Using the spin of an open shell in a 2-RDM bound: 7 electrons in 6 orbitals of the methyleneamidogen radical with its C–N bond stretched to 1.35 Å

The methyleneamidogen radical (CH₂N, SMILES C=[N]), with its C–N bond stretched from 1.21 to 1.35 Å. It lies in the yz plane. We keep 7 electrons in 6 atom-centred combinations of ROHF/6-31G orbitals of the doublet, and freeze the other 8. They are 1 = sp(N), 2 = sp(C→N), 3 = sp(N→C), 4 = px(C), 5 = px(N), 6 = py(N).

H = Σ h_pq E_pq + ½ Σ (pq|rs)(E_pq E_rs − δ_qr E_ps), where E_pq = a_p†a_q + b_p†b_q, and a and b annihilate up and down electrons. Our bounds are for this finite model, defined by these rounded integrals, with h_pq = h_qp, (pq|rs) = (qp|rs) = (rs|pq) and all others zero. All energies are in millihartree.
h11 = −3889, h22 = −3123, h33 = −4227, h44 = −2593, h55 = −3750, h66 = −3638, h12 = −133, h13 = −234, h23 = −580, h45 = −53
(11|11) = 761, (11|22) = 359, (11|33) = 632, (11|44) = 288, (11|55) = 659, (11|66) = 629, (22|22) = 795, (22|33) = 550, (22|44) = 602, (22|55) = 417, (22|66) = 412, (33|33) = 979, (33|44) = 399, (33|55) = 722, (33|66) = 690, (44|44) = 601, (44|55) = 334, (44|66) = 328, (55|55) = 719, (55|66) = 618, (66|66) = 657
(12|12) = 16, (13|13) = 40, (14|14) = 2, (15|15) = 110, (16|16) = 103, (23|23) = 16, (24|24) = 69, (25|25) = 4, (26|26) = 4, (34|34) = 2, (35|35) = 75, (36|36) = 71, (45|45) = 5, (46|46) = 1, (56|56) = 34
(11|12) = 47, (11|13) = −42, (11|23) = −20, (11|45) = −22, (22|12) = −64, (22|13) = 34, (22|23) = 32, (22|45) = −9, (33|13) = 53, (33|23) = 15, (33|45) = −14, (44|12) = −46, (44|13) = 26, (44|23) = 9, (44|45) = −13, (55|12) = 21, (55|13) = 25, (55|23) = −4, (55|45) = −18, (66|12) = 19, (66|13) = 24, (66|23) = −3, (66|45) = −15
(12|13) = −14, (12|23) = −6, (12|45) = −1, (13|23) = 8, (13|45) = 2, (14|15) = −9, (14|24) = −9, (14|25) = −1, (14|35) = −4, (15|24) = 14, (15|25) = 10, (15|34) = 3, (15|35) = 51, (16|26) = 10, (16|36) = 48, (23|45) = 5, (24|25) = 7, (24|34) = 4, (24|35) = 20, (25|34) = 2, (25|35) = 5, (26|36) = 5, (34|35) = 3, (46|56) = −1

How cheaply can we narrow the window on the energy E of the lowest doublet, and how much comes from its spin alone? The variational 2-RDM (two-electron reduced density matrix) lower bound, or bootstrap, is a semidefinite program. Its unknowns are the one- and two-body moments (expectation values), and it minimizes ⟨H⟩ under conditions that the true state meets. The moments that it finds, the minimizer, need not be those of any state. They can be taken real, and averaged over spin rotations and the changes of orbitals' signs that leave H unchanged. For an open shell, averaging over rotations makes the program smaller but the bound weaker. We start with the sum rules ⟨N⟩ = 7, ⟨E_pq N⟩ = 7⟨E_pq⟩ and ⟨S²⟩ = ¾, and with ⟨O†O⟩ ≥ 0 for every O that removes two electrons (the P condition), adds two (Q) or moves one (G). Our plan from the start is to take the state with Sz = S in place of the average over rotations. In the first step we compare that with some cheap conditions, and then we set a target for the gap. At each later step we try further conditions, going on to larger ones, up to a limit, if none gains much. We shortlist them by their results, and from that list keep the cheapest that meets the target, or else the cheapest that gains at least two thirds as much as the best.

For orbital 1, say, α1 = a1†a1, β1 = b1†b1, α1′ = 1 − α1, n1 = E11, m1 = 2 − n1, q1 = n1 − 1, S1 is its spin, and s1 projects on single occupation. A configuration lists the number of electrons in each orbital. The upper bound comes from a trial state, here the lowest doublet eigenvector, at −15753.49. Its main configurations, with their weights rounded down, are 211111 40.0%, 202111 18.7%, 220111 11.4%, 211021 9.5%, 211201 6.0%, 202201 5.0%. Numbers are computed in floating point unless they are called proved. Proved bounds are rounded outwards. Unproved energies and gains can be off by 1 in their last digit, as we round them so that they add up. Working uses the printed numbers, an expectation value given without working uses the unrounded moments, and a 0 may be a small number rounded.

Step 1. P, Q and G give −15765.55, which leaves a gap of 12.06. We show a few of the moments, rounded, in units of 10⁻⁴. We mostly pick ones that differ a lot from the trial state's, or that a test below depends on.
moment | meaning | trial state | minimizer
S2·S3 | spin correlation of sp(C→N) and sp(N→C) | −4147 | −4234
S2·S6 | spin correlation of sp(C→N) and py(N) | −281 | −504
S3·S6 | spin correlation of sp(N→C) and py(N) | 263 | 486
S4·S5 | spin correlation of px(C) and px(N) | −5108 | −5236
S5·S6 | spin correlation of px(N) and py(N) | 801 | 1221
E31 | an electron from sp(N) to sp(N→C) | 20 | 15
E51² | a pair from sp(N) to px(N) | −270 | −431
Against the trial state, the minimizer changes the terms of H that move no electrons by −12.3. Among the others, it saves most on moving an electron from sp(N) to sp(N→C) (−2.3), then a pair from sp(N) to px(N) (−1.8), then a pair from sp(N→C) to px(N) (−0.7).

In this step we search separately for inequalities that involve the total spin, and reserve up to two numbered tests for them, even if other kinds of test promise more. To find the other numbered tests, we scan thousands of simple inequalities and equations at the minimizer, and pick a few that it breaks, favouring short ones with a large estimated gain.

(1) Let T = S2 + S3, the spin of sp(C→N) and sp(N→C), and R = S − T. They must couple to spin ½, so T·S = ½(S² + T² − R²) is 0 if T² = 0, and otherwise has these ranges: T² = ¾, −¼ to ¾; T² = 2, −½ to 1. So T² + 3 T·S ≥ 0.
⟨T²⟩ = ⟨¾ s2 + ¾ s3 + 2 S2·S3⟩ = ¾(5675) + ¾(5673) + 2(−4234) = 43
⟨T·R⟩ = ⟨S1·S2 + S2·S4 + S2·S5 + S2·S6 + S1·S3 + S3·S4 + S3·S5 + S3·S6⟩ = −6 + 268 + (−321) + (−504) + (−12) + (−315) + 273 + 486 = −131
With T·S = T² + T·R, ⟨T² + 3 T·S⟩ = ⟨4 T² + 3 T·R⟩ = 4(43) + 3(−131) = −221, which is impossible. The trial state gives 145. Mixing in 221/366 ≈ 60% of the trial state would repair it, so alone it can close at most that much of the gap.

Erdahl's T2 condition is ⟨O†O + OO†⟩ ≥ 0 for any sum O of products of a creator followed by two annihilators. The three-body terms cancel.
(2) This tests the spins and occupations of px(C), px(N) and py(N) with the T2 operators u = E65a4 and v = E64a5, writing (u,v) for ⟨u†v + vu†⟩.
(u,u) = ⟨½ + ½ q4q5 − ½ q4q6 − ½ q5q6 − 2 S5·S6⟩ = 5000 + ½(−2787) − ½(14) − ½(15) − 2(1221) = 1150
(v,v) = ⟨½ + ½ q4q5 − ½ q4q6 − ½ q5q6 − 2 S4·S6⟩ = 5000 + ½(−2787) − ½(14) − ½(15) − 2(−1253) = 6098
(u,v) = ⟨−¼ − ¼ q4q5 + ¼ q4q6 + ¼ q5q6 − S4·S5 + S4·S6 + S5·S6⟩ = −2500 − ¼(−2787) + ¼(14) + ¼(15) − (−5236) + (−1253) + 1221 = 3408
For O = 2u − v, (O,O) = 4(1150) + 6098 − 4(3408) = −2934, which is impossible. The trial state gives 386.

(3) W = 5 S4·S5 − 3 S5·S6 vanishes unless px(N) has an unpaired electron. If only orbital 4 has one too, W ≥ −15/4, and if only 6 has, W ≥ −¾. If both have, W is ½ in the quartet and −4 or 3 in the doublets. So W ≥ −4 s5.
⟨4 s5 + 5 S4·S5 − 3 S5·S6⟩ = 4(7156) + 5(−5236) − 3(1221) = −1219, which is impossible. The trial state gives 198.

T2′ extends T2 by letting each of its two squares add its own single annihilators, on any of the same orbitals, to O. Braces limit O to some orbitals. Three sets in braces give the orbitals for each of O's three factors. We can ask that a few orbitals have a positive reduced density matrix, with only the electron numbers and spins that the other orbitals can complete. Its higher moments are new unknowns, shared with any other condition on those orbitals. Three-positivity is ⟨O†O⟩ ≥ 0 for every O with terms of degree one and three, with the three-body moments as new unknowns.
A condition's cost is its number of Lagrange multipliers: one for an equation or inequality, and r(r + 1)/2 for each spin block with r rows, which makes 2034 for P, Q and G. Its least eigenvalue is that of its matrix at the current minimizer, in the moments' units, with a row for each distinct product of operators. Its gain is the rise in the bound when we add it and solve again. A density matrix has a row for each allowed state. Higher moments are chosen to make the least eigenvalue as large as possible, even where kept conditions share them.
Instead of averaging over rotations, we can take the member |ψ⟩ of the multiplet with Sz = S. Its up and down moments are then separate unknowns, the sum rules say that N↑ − 4, N↓ − 3 and S₊ = Σ a_p†b_p annihilate it, and each block has one change in Sz instead of one spin.
To search for good orbitals for a type of condition, we estimate the gains of many choices, solve with up to three of the most promising, and list the best. Other candidates may just take the orbitals of a numbered test. In all we solve with 18 conditions, and list 10.
condition | cost | least eigenvalue | gain
(1) alone | 1 | – | 0.27
(2) alone | 1 | – | 2.16
(1) for every choice of orbitals | 15 | – | 0.27
density matrix of {4,5,6} | 104 | −22 | 2.38
(3) for every choice of orbitals | 120 | – | 1.71
T2 on {4,5,6} | 423 | −293 | 2.26
three-positivity on {4,5,6} | 1094 | −203 | 2.33
T2 on {2,3,5,6}†{2,5}{1,3,4} | 1476 | −211 | 4.70
T2′ on {1,3,5,6}†{3,5}{1,2,4} | 2130 | −211 | 4.97
P, Q and G for Sz = S | 5772 | – | 7.36
Taking Sz = S gains most in this table, but we put a low cap on the others' cost. Adding all of T1 instead, as defined below, would gain 8.59 at a cost of 2695. As planned, we take Sz = S from now on, and the gap falls to 4.70. We set a target of 0.5.

Step 2.
moment | meaning | trial state | minimizer
m1 | holes in sp(N) | 62 | 105
m1q6 | holes in sp(N) times excess electrons in py(N) | 0 | 44
α5 − β5 | spin density of px(N) | 1262 | 1329
α6 − β6 | spin density of py(N) | 9780 | 9736
S2·S3 | spin correlation of sp(C→N) and sp(N→C) | −4147 | −4225

T1 is like T2, but for products of three annihilators. The negative eigenvalues of the whole T1 matrix, over spin orbitals, add up to −514 in those units, with most weight on products of the orbitals 236 (10%), 235 (9%), 344 (6%) and 234 (6%). Those of T2 add up to −2955, led by 3†23 (3%), 2†23 (3%), 1†23 (2%) and 4†25 (2%).

(4) In a doublet, the spins of px(C) and py(N) are correlated equally along every axis, since 3 S4z S6z − S4·S6 has spin 2, which can't couple ½ to ½.
⟨3 S4z S6z − S4·S6⟩ = ⟨½ α4α6 − ½ β4α6 − ½ α4β6 + a4†b6†b4a6 + ½ β4β6⟩ = ½(4102) − ½(5306) − ½(138) + 653 + ½(13) = −11.5, which is impossible.

(5) This tests the amplitude for moving an electron from sp(N) to sp(N→C) with the T2 operators u = a6†a2a3, v = b6†b1a2 and w = b6†a2b3.
(u,u) = ⟨α2α3α6′ + α2′α3′α6⟩ = ⟨α6 + α2α3 − α2α6 − α3α6⟩ = 9874 + 28 − 4297 − 5600 = 5
(v,v) = ⟨β1α2β6′ + β1′α2′β6⟩ = ⟨α2 − β1′α2 + β1′β6 − α2β6⟩ = 4359 − 35 + 35 − 70 = 4289
(w,w) = ⟨α2β3β6′ + α2′β3′β6⟩ = ⟨β6 + α2β3 − α2β6 − β3β6⟩ = 139 + 2651 − 70 − 78 = 2642
(u,v) = ⟨−a3†b6†b1a6⟩ = 181
(u,w) = ⟨a3†b6†b3a6⟩ = −199
(v,w) = ⟨−b3†b1α2 + b3†b1β6⟩ = −(−65) + (−1) = 64
For O = 19u − v + w, (O,O) = 361(5) + 4289 + 2642 − 38(181) + 38(−199) − 2(64) = −5832, which is impossible. The trial state gives 4104.

(6) X = α6 + β6 − β1′ takes integer values, so X(X − 1) ≥ 0.
⟨½X(X − 1)⟩ = ⟨β1′ − β1′α6 − β1′β6 + α6β6⟩ = 58 − 48 − 35 + 16 = −9, which is impossible. The trial state gives 0.

Spin-resolved P, Q and G count only the part of O|ψ⟩ whose spin equals its Sz = M ≥ 0. With O′ = [S₊, O] and O″ = [S₊, O′], its squared norm is ⟨O†O⟩ − ⟨O′†O′⟩/(2M + 2) + ⟨O″†O″⟩/(2(2M + 2)(2M + 3)). The quadrupole sum rules say that all two-body operators of spin 2 have zero expectation in a doublet. A triangle inequality says that the probabilities of an occupation pattern on three spin orbitals and of its opposite have a nonnegative sum.
We solve with 18 conditions, and list 12. From a long list like this one we also drop some at random, but never the best of all.
condition | cost | least eigenvalue | gain
(6) alone | 1 | – | 0.02
(5) with any coefficients | 6 | −17 | 0.10
density matrix of {1,6} | 26 | – | 0.02
T2 on {6}†{2}{1,3} | 48 | −18 | 0.14
quadrupole sum rules | 120 | – | 0.30
T1 on {1,2,3,6} | 620 | −27 | 0.72
spin-resolved Q | 786 | −18 | 0.25
spin-resolved P | 786 | −12 | 0.03
density matrices of {1,2,3}, {1,4,5}, {2,3,4} and {2,3,6} | 872 | – | 1.83
all triangle inequalities | 880 | −9.2 | 0.03
T1 on {1,3}{2,3,5}{1,2,5,6} | 1572 | −25 | 0.80
spin-resolved G | 3294 | −27 | 0.87
We keep the density matrices of {1,2,3}, {1,4,5}, {2,3,4} and {2,3,6}, and the gap falls to 2.87.

Step 3.
moment | meaning | trial state | minimizer
m1 | holes in sp(N) | 62 | 82
s4 | px(C) singly occupied | 7036 | 7094
α5 − β5 | spin density of px(N) | 1262 | 1277
α6 − β6 | spin density of py(N) | 9780 | 9761
E31 | an electron from sp(N) to sp(N→C) | 20 | 25

The negative eigenvalues of T1 add up to −303, led by 235 (8%), 344 (7%), 255 (6%) and 234 (6%). Those of T2 add up to −1752, led by 4†25 (4%), 5†34 (3%), 5†45 (3%) and 4†45 (3%).

(7) In a doublet, the spins of sp(C→N) and px(N) are correlated equally along every axis, since S2·S5 − 3 S2z S5z has spin 2, which can't couple ½ to ½.
⟨S2·S5 − 3 S2z S5z⟩ = ⟨−½ α2α5 + ½ β2α5 + ½ α2β5 − a2†b5†b2a5 − ½ β2β5⟩ = −½(2676) + ½(3027) + ½(2263) − 191 − ½(2285) = −26.5, which is impossible.

We solve with 20 conditions, and list 12.
condition | cost | least eigenvalue | gain
quadrupole sum rules | 120 | – | 0.26
T2′ on {5,6} | 216 | −0.46 | 0.00
T1 on {1,2,3,4} | 620 | −3.8 | 0.06
density matrices of {2,3,5}, {2,4,5} and {3,4,5} | 654 | – | 0.42
spin-resolved Q | 786 | −22 | 0.13
spin-resolved P | 786 | −22 | 0.03
all triangle inequalities | 880 | 0.13 | 0.00
T1 on {2,4}{1,4,5}{1,2,3,5} | 1572 | −21 | 0.62
T1 on {1,3,5}{2,3,4}{1,2,4,5} | 2272 | −26 | 1.06
T1 on {1,2,3,4,5} | 2660 | −26 | 1.19
spin-resolved G | 3294 | −30 | 0.40
T2′ on {1,2,4,5}†{2,4,5}{2,4,5} | 3348 | −15 | 0.17
We keep T1 on {1,3,5}{2,3,4}{1,2,4,5}, and the gap falls to 1.81.

Step 4.
moment | meaning | trial state | minimizer
m1 | holes in sp(N) | 62 | 79
α3 − β3 | spin density of sp(N→C) | 370 | 385
α6 − β6 | spin density of py(N) | 9780 | 9765
S2·S6 | spin correlation of sp(C→N) and py(N) | −281 | −298
E31 | an electron from sp(N) to sp(N→C) | 20 | 26
Against the trial state, the minimizer changes the terms of H that move no electrons by −2.39. Among the others, it saves most on moving an electron from sp(N) to sp(N→C) (−0.99).

The negative eigenvalues of T1 add up to −69, led by 466 (8%), 255 (6%), 566 (6%) and 344 (6%). Those of T2 add up to −625, led by 5†45 (4%), 4†45 (3%), 5†34 (3%) and 4†25 (3%).

(8) In a doublet, the spins of sp(C→N) and py(N) are correlated equally along every axis, since 3 S2z S6z − S2·S6 has spin 2, which can't couple ½ to ½.
⟨3 S2z S6z − S2·S6⟩ = ⟨½ α2α6 − ½ β2α6 − ½ α2β6 + a2†b6†b2a6 + ½ β2β6⟩ = ½(4297) − ½(4682) − ½(68) + 195 + ½(44) = −9.5, which is impossible.

We solve with 16 conditions, and list 12.
condition | cost | least eigenvalue | gain
quadrupole sum rules | 120 | – | 0.12
spin-resolved P | 786 | −2.2 | 0.00
spin-resolved Q | 786 | −7.1 | 0.07
density matrices of {1,5,6}, {2,5,6}, {3,5,6} and {4,5,6} | 872 | – | 0.04
T2′ on {4,5,6} | 1896 | −6.5 | 0.02
T1 on {1,2,3,4,5} | 2660 | −5.4 | 0.13
spin-resolved G | 3294 | −11 | 0.14
T2 on {1,2,3,4,5,6}†{4,5,6}{4,5,6} | 5598 | −5.8 | 0.02
T2 on {1,2,3,6} | 8432 | −6.1 | 0.06
all of T1 | 8610 | −8.3 | 0.24
T2′ on {1,2,4,5} | 9912 | −14 | 0.19
T2′ on {1,2,3,4,5}†{2,3,4,5}{2,3,4,5} | 15450 | −21 | 0.70
The last addition has cut the gain of T1 on {1,2,3,4,5} from 1.19 to 0.13. We keep T2′ on {1,2,3,4,5}†{2,3,4,5}{2,3,4,5}, and the gap falls to 1.11.

Step 5. The unit is now 10⁻⁵.
moment | meaning | trial state | minimizer
q6 | excess electrons in py(N) | 0 | 71
s6 | py(N) singly occupied | 100000 | 99909
α3 − β3 | spin density of sp(N→C) | 3701 | 3850
α6 − β6 | spin density of py(N) | 97796 | 97640
E31 | an electron from sp(N) to sp(N→C) | 199 | 283

The negative eigenvalues of T1 add up to −324, led by 566 (12%), 445 (10%), 236 (7%) and 146 (7%). Those of T2 add up to −2565, led by 6†16 (5%), 1†16 (4%), 1†15 (3%) and 3†23 (3%).

(9) In a doublet, the spins of sp(N) and py(N) are correlated equally along every axis, since S1·S6 − 3 S1z S6z has spin 2, which can't couple ½ to ½.
⟨S1·S6 − 3 S1z S6z⟩ = ⟨½ α1′α6 − ½ β1′α6 − ½ α1′β6 − a1†b6†b1a6 + ½ β1′β6⟩ = ½(314) − ½(358) − ½(75) − 26 + ½(105) = −33, which is impossible.

condition | cost | least eigenvalue | gain
quadrupole sum rules | 120 | – | 0.08
spin-resolved Q | 786 | −37 | 0.04
spin-resolved P | 786 | −25 | 0.00
density matrices of {1,2,4}, {1,2,5}, {1,3,6} and {4,5,6} | 872 | – | 0.03
all triangle inequalities | 880 | −17 | 0.00
spin-resolved G | 3294 | −73 | 0.07
all of T1 | 8610 | −41 | 0.09
T2′ on {1,2,3,4} | 9912 | −57 | 0.14
T2′ on {2,3,4,5,6}†{1,2,3,4}{1,2,3,4,6} | 35856 | −81 | 0.38
We keep T2′ on {2,3,4,5,6}†{1,2,3,4}{1,2,3,4,6}, and the gap falls to 0.73.

Step 6. The unit is now 10⁻⁴.
moment | meaning | trial state | minimizer
α5 − β5 | spin density of px(N) | 1262 | 1279
α6 − β6 | spin density of py(N) | 9780 | 9767
S4·S6 | spin correlation of px(C) and py(N) | −945 | −962
E31 | an electron from sp(N) to sp(N→C) | 20 | 25
E64E65 | electrons from px(C) to py(N) and from px(N) to py(N) | 0 | 5

The negative eigenvalues of T2 add up to −202, led by 1†16 (5%), 6†16 (4%), 1†15 (4%) and 4†45 (3%).

(10) This tests the amplitude for moving two electrons from px(C) and px(N) to py(N) with the T2′ operators u = a4†a6b6, v = α6′b5 and w = β6b5.
(u,u) = ⟨α4′α6β6 + α4α6′β6′⟩ = ⟨α4 − α4α6 − α4β6 + α6β6⟩ = 4218 − 4108 − 114 + 4 = 0
(v,v) = ⟨β5α6′ + β5′α6′⟩ = ⟨1 − α6⟩ = 10000 − 9885 = 115
(w,w) = ⟨β5β6 + β5′β6⟩ = ⟨β6⟩ = 118
(u,v) = ⟨a6†b6†b5a4⟩ = 4
(u,w) = ⟨−a6†b6†b5a4⟩ = −4
(v,w) = ⟨β6 − α6β6⟩ = 118 − 4 = 114
For O = 2u − v + w, (O,O) = 4(0) + 115 + 118 − 4(4) + 4(−4) − 2(114) = −27, which is impossible. The trial state gives 0.

condition | cost | least eigenvalue | gain
quadrupole sum rules | 120 | – | 0.04
density matrix of {4,5,6} | 218 | – | 0.01
spin-resolved Q | 786 | −3.3 | 0.04
spin-resolved P | 786 | −0.15 | 0.00
density matrices of {1,3,6}, {2,4,6}, {3,4,6} and {4,5,6} | 872 | – | 0.02
spin-resolved G | 3294 | −5.2 | 0.06
T2′ on {1,2,3,4} | 9912 | −1.9 | 0.01
T2′ on {1,2,3,6} | 9912 | −5.5 | 0.04
T2 on {1,2,3,4,5} | 33350 | −5.2 | 0.24
We keep T2 on {1,2,3,4,5}, and the gap falls to 0.49.

That meets the target. All three spin-resolved conditions and the quadrupole sum rules, in place of our additions, would leave 3.56. Leaving out each addition in turn would lose 0.01, 0.01, 0.07, 0.21 and 0.24. For comparison, P, Q and G for Sz = S would leave 1.80 with all of T1 at a cost of 8610, or 0.16 with all of T2′ at a cost of 109632.

For the conditions that we kept, the Lagrange multipliers write H as a constant plus terms with nonnegative expectation values (a sum-of-squares certificate, too long to print). Rounding them and the trial state, checking in exact arithmetic and rounding the result outwards proves −15753.98 ≤ E ≤ −15753.49.
Evaluating the certificate in the trial state shows where the remaining gap is, rounded so as to add up: 0.02 in Q, 0.13 in G, 0.01 in the density matrices of {1,2,3}, {1,4,5}, {2,3,4} and {2,3,6}, 0.02 in T1 on {1,3,5}{2,3,4}{1,2,4,5}, 0.05 in T2′ on {1,2,3,4,5}†{2,3,4,5}{2,3,4,5}, 0.09 in T2′ on {2,3,4,5,6}†{1,2,3,4}{1,2,3,4,6} and 0.17 in T2 on {1,2,3,4,5}. The other condition has under 0.01.